The dipole moment μ_z of the cyano radical from density matrices under an energy cap

The cyano radical, CN, has a bond of 1.16 Å, with z pointing from C to N. Ĥ is the Coulomb Hamiltonian of 9 electrons (4 more are frozen) in 8 orbitals: 3σ² 4σ² 1π⁴ 5σ¹ of Hartree–Fock (ROHF) in cc-pVTZ, and the 3 virtual combinations closest to the STO-3G space. Its rounded integrals define a finite-basis problem, not the continuum one. Energies are in mEh, with totals counted from E(ROHF) = −92.219 Eh. The spin-averaged Fock levels are 3σ −1252 (58% on N), 4σ −625 (89% on N), 1π −515 (54% on N), 5σ −340 (93% on C), 2π 275 (54% on C) and 6σ 1069 (54% on C). Percentages are uncertified weights of orbitals on atoms and, below, of vectors in excitations i → a of the ROHF determinant (only the largest are listed).

ψ is the lowest of 616 ²A₁ states (in C₂v), and A is the dipole moment μ_z, Σqz over all charges q, about the centre of nuclear charge (in D). Operators are projected on these states. Enclose ⟨A⟩ in ψ by semidefinite programs over the 352 elements of the spin-averaged one- and two-electron density matrices, given the electron number N, the spin S and an upper bound U on the energy. Only the mean of S² is imposed, which is weaker than working in the state of largest S_z. Bounds are rounded outwards. Widths are taken from the printed bounds; other table entries, intermediate steps and diagnostics use unrounded values.

The one-electron matrix of A has the rounded eigenvalues −4.58, −2.53 (×2), −1.3, 1.77, 2.97 (×2), 5.42, and the frozen electrons add 0.86. Filling the unrounded ones from either end with 5 up spins and 4 down spins gives A₋ = −19.3 ≤ A ≤ A₊ = 25.9. Shell by shell, ROHF gives 0.860 (frozen electrons) − 2×0.408 (3σ) − 2×3.209 (4σ) − 4×0.100 (1π) + 4.507 (5σ) ≈ −2.27. Every state has ⟨O†O⟩ ≥ 0 for O ~ aa (D), a†a† (Q) and a†a (G), and ⟨O†O + OO†⟩ ≥ 0 for aaa (T1) and a†aa (T2). For O ~ a†a that keep its spin and spatial symmetry, the eigenstate ψ also obeys 8 Brillouin equations ⟨[Ĥ, O]⟩ = 0 (B) and, being the lowest, stability, ⟨[O†, [Ĥ, O]]⟩ ≥ 0 (St). So ⟨A⟩ lies between the extremes of A over all density matrices that pass these tests and have ⟨Ĥ⟩ ≤ U; no gap is needed. With U = −141.78, from full CI, verified dual solutions give these intervals, whose widths are in units of 0.603, the distance from ROHF's −2.269 to the uncertified true −1.666:
conditions | largest block | seconds | energy ≥ | ⟨A⟩ | width
D and occupations ≤ 2 | 16 | 0.11 | −4428 | [−17.6, 19.5] | 62
DQ | 16 | 0.14 | −1143 | [−7.7, 9.3] | 28
DQG | 24 | 0.27 | −180 | [−3.6, 1.6] | 8.6
DQG + B | 24 | 0.27 | −180 | [−2.5, 0.8] | 5.5
DQG + T1 + T2 | 160 | 5.5 | −151.4 | [−2.8, −0.1] | 4.5
DQG + T1 + T2 + B | 160 | 5.0 | −151.4 | [−2.2, −0.6] | 2.7

B removes 37% of the DQG width. It cannot raise the energy bound, since the relaxed set is closed under orbital rotations. T1 and T2 take the distance from that bound to U from 38.22 to 9.62, for which a square-root law predicts a width of 5.2×√(9.62/38.22) ≈ 2.6; it is 2.7. Keeping occupations between 0 and 2, DQG + B gives [−2.7, 1.0] without D, [−2.6, 1.9] without Q and [−4.9, 7.7] without G.

On states of this N and S, with the squares O†O sorted by O's spin, the DQG certificates read, with rounded multipliers, A + 3.6 ⪰ 0.0285(U − Ĥ) + squares, whose mean in ψ includes 61% from singlet G, 18% from triplet G and 9.4% from singlet D; and 1.6 − A ⪰ 0.0387(U − Ĥ) + squares, whose mean in ψ includes 44% from singlet G, 23% from triplet G and 22% from singlet Q. DQG's extreme one-electron density matrices (uncertified) differ most in:
element | of A | at the minimum | in ψ | at the maximum
5σ | 4.51 | 1.051 | 1.033 | 1.461
4σ–5σ | 2.04 | −0.057 | 0.112 | 0.326
4σ | −3.21 | 1.970 | 1.949 | 1.685
1π (one orbital) | −0.1 | 1.897 | 1.926 | 1.825
The minimum has |⟨[Ĥ, O]⟩| = 340 for the rotation of 1π into 2π, and a violated doublet T2 condition, led by a†(2π) a(1π) a(2π). The maximum has |⟨[Ĥ, O]⟩| = 240 for the rotation of 1π into 2π, and a violated doublet T2 condition, led by a†(2π) a(2π) a(1π).

Looser caps give these intervals, beside the extremes over genuine states under the same cap:
cap U | all ²A₁ states (uncertified) | DQG | DQG + B | DQG + B + St
none | – | [−19.3, 25.9] | [−16.2, 24.2] | [−7.4, 11.4]
0 (ROHF) | [−5.7, 4.3] | [−6.0, 5.0] | [−3.4, 3.1] | [−3.4, 3.1]
−129.6 (CISD) | [−3.0, −0.1] | [−3.9, 2.1] | [−2.6, 1.1] | [−2.6, 1.1]
−141.78 (full CI) | [−1.700, −1.633] | [−3.6, 1.6] | [−2.5, 0.8] | [−2.5, 0.8]

Under the ROHF cap, DQG + B gives a narrower interval than perfect knowledge of which density matrices belong to states would. With no cap, B and St leave 42% of DQG's interval, and B alone 89%. ⟨A⟩ is negative, as DQG + T1 + T2 is the first to prove, so that the N end is the negative one.